The equation of state of the Kondo–Hubbard model on the two-leg ladder

Spin-½ electrons move on an infinite one-dimensional lattice with sites A and B in each cell. Each site i also has a localized spin ½, labelled i′. Each cell's bonds, with the far end's cell offset in brackets, are of two types:
  α (legs): A–A(1), B–B(1)
  β (rungs): A–B
Each site has three bonds.

  H = −Σ_bonds t T_ij + Σ_sites [U d_i + J_K S_i·S_i′],

with T_ij = Σ_σ (c†_iσ c_jσ + h.c.), n_i = n_i↑ + n_i↓, d_i = n_i↑ n_i↓ and S_i the spin at i. Here t = 1, U = 8 and J_K = −4. Let e(n) be the ground-state energy per site at n electrons per site. What do bounds on it prove about the chemical potential, the charge gap at n = 1 and phase separation?

Bounds are rounded outwards (lower ones down, upper ones up), and the lines' intercepts down; a tiny safety margin can shift even round values. Percentages come from the printed numbers.

Lower bounds come from Anderson's argument. In a symmetry-averaged state equivalent terms have equal means, so one cell of H − μ Σ n_i has the same mean as any cluster operator h with the same total coefficient for each type of term. That mean is at least the lowest level of h over all particle numbers. All sites are equivalent. The coefficients are optimized on the sites A0 B0 A1, and then on A0 B0 A1 B1 A2, there with T_ij and S_i·S_j allowed on further pairs, in 7 s a point. Sites are named by position, so B1 is site B of cell 1. Upper bounds are from matrix-product states of bond dimension up to 56. The gap between the two is given relative to the energy that the upper bound gains over uncorrelated sites, filled at random so as to minimize just the on-site terms.

At n = 1, with sites numbered from 1 as listed, the coefficients on three sites, at μ = 4, round to
  h = −2 T_13 − T_12 − 5.69 S_1·S_1′ − 0.54 S_2·S_2′ − 1.77 S_3·S_3′ + 14.44 d_1 − 0.38 d_2 + 1.94 d_3 − 7.22 n_1 + 0.19 n_2 − 0.97 n_3.
With 0, 1, 2, … electrons the lowest levels are about 0.00, −9.26, −11.339, −11.340, −11.339, −9.26, 0.00. The proved minimum gives e ≥ [−11.3402 + 4 × 2]/2 ≥ −1.671.

The table's other lower bounds, including all those on 5 sites, come from separate certificates that are not shown. Unless stated otherwise, what follows uses the better lower bound in each row. Each certificate holds at every density, as a line of slope μ below e(n).
n | lower bound, 3 sites | lower bound, 5 sites | upper bound | uncorrelated sites | gap | the better bound's line
1/4 | −1.001 | −0.929 | −0.833 | −0.250 | 16% | −0.29 − 2.558n
1/2 | −1.677 | −1.431 | −1.289 | −0.500 | 18% | −0.889 − 1.084n
3/4 | −1.867 | −1.550 | −1.399 | −0.750 | 23% | −1.627 + 0.102n
1 | −1.671 | −1.381 | −1.317 | −1.000 | 20% | −5.381 + 4n
7/6 | −0.506 | −0.197 | −0.033 | 0.500 | 31% | −9.09 + 7.622n
5/4 | 0.133 | 0.450 | 0.601 | 1.250 | 23% | −9.422 + 7.897n
3/2 | 2.323 | 2.569 | 2.712 | 3.500 | 18% | −11.059 + 9.085n
5/3 | 3.999 | 4.194 | 4.314 | 5.000 | 17% | −13.268 + 10.477n
7/4 | 4.999 | 5.071 | 5.166 | 5.750 | 16% | −13.406 + 10.558n
Exactly, e(0) = 0 and e(2) = 8.

Since e is convex, its slopes on either side of n lie between those of any chords to a lower and a higher density. The best chords give:
  n = 1/4: μ ≥ (−0.929 − 0)/0.25 ≥ −3.72 and μ ≤ (−1.289 + 0.929)/0.25 ≤ −1.44
  n = 1/2: μ ≥ (−1.431 + 0.833)/0.25 ≥ −2.40 and μ ≤ (−1.399 + 1.431)/0.25 ≤ 0.13
  n = 3/4: μ ≥ (−1.550 + 1.289)/0.25 ≥ −1.05 and μ ≤ (−1.317 + 1.550)/0.25 ≤ 0.94
  n = 1: μ ≥ (−1.381 + 1.399)/0.25 ≥ 0.07 and μ ≤ (0.601 + 1.381)/0.25 ≤ 7.93
  n = 7/6: μ ≥ (−0.197 + 1.317)/(1/6) ≥ 6.72 and μ ≤ (2.712 + 0.197)/(1/3) ≤ 8.73
  n = 5/4: μ ≥ (0.450 + 1.317)/0.25 ≥ 7.06 and μ ≤ (2.712 − 0.450)/0.25 ≤ 9.05
  n = 3/2: μ ≥ (2.569 − 0.601)/0.25 ≥ 7.87 and μ ≤ (5.166 − 2.569)/0.25 ≤ 10.39
  n = 5/3: μ ≥ (4.194 − 2.712)/(1/6) ≥ 8.89 and μ ≤ (8 − 4.194)/(1/3) ≤ 11.42
  n = 7/4: μ ≥ (5.071 − 2.712)/0.25 ≥ 9.43 and μ ≤ (8 − 5.071)/0.25 ≤ 11.72
The charge gap at n = 1, the jump of the slope, is at most 7.93 − 0.07 = 7.86. Chords cannot show that it is positive.

If two densities coexist, e is linear between them. That rules out these pairs, and any that enclose them:
  0 and 1/2: mixed with weights 1/2 and 1/2, they have energy at least −0.716, but e(1/4) ≤ −0.833;
  1/4 and 3/4: mixed with weights 1/2 and 1/2, they have energy at least −1.240, but e(1/2) ≤ −1.289;
  3/4 and 7/6: mixed with weights 2/5 and 3/5, they have energy at least −0.739, but e(1) ≤ −1.317;
  7/6 and 5/3: mixed with weights 1/3 and 2/3, they have energy at least 2.730, but e(3/2) ≤ 2.712;
  5/4 and 7/4: mixed with weights 1/2 and 1/2, they have energy at least 2.760, but e(3/2) ≤ 2.712;
  3/2 and 2: mixed with weights 1/2 and 1/2, they have energy at least 5.284, but e(7/4) ≤ 5.166.

At a given μ the density minimizes e − μn. A line a + sn and a trial value Φ of e − μn then require a + (s − μ)n ≤ Φ.
  At μ = 0 the state with n = 3/4 reaches −1.399, so n ≥ (−1.399 + 0.889)/(−1.084) ≥ 0.47 and n ≤ (−1.399 + 5.381)/4 ≤ 1.00.
  At μ = 2.5 the state with n = 1 reaches −3.817, so n ≥ (−3.817 + 1.627)/(0.102 − 2.5) ≥ 0.91 and n ≤ (−3.817 + 9.090)/(7.622 − 2.5) ≤ 1.03.
  At μ = 5.5 the state with n = 1 reaches −6.817, so n ≥ (−6.817 + 1.627)/(0.102 − 5.5) ≥ 0.96 and n ≤ (−6.817 + 9.090)/(7.622 − 5.5) ≤ 1.08.
  At μ = 8 the state with n = 5/4 reaches −9.399, so n ≥ (−9.399 + 5.381)/(4 − 8) ≥ 1.00 and n ≤ (−9.399 + 11.059)/(9.085 − 8) ≤ 1.53.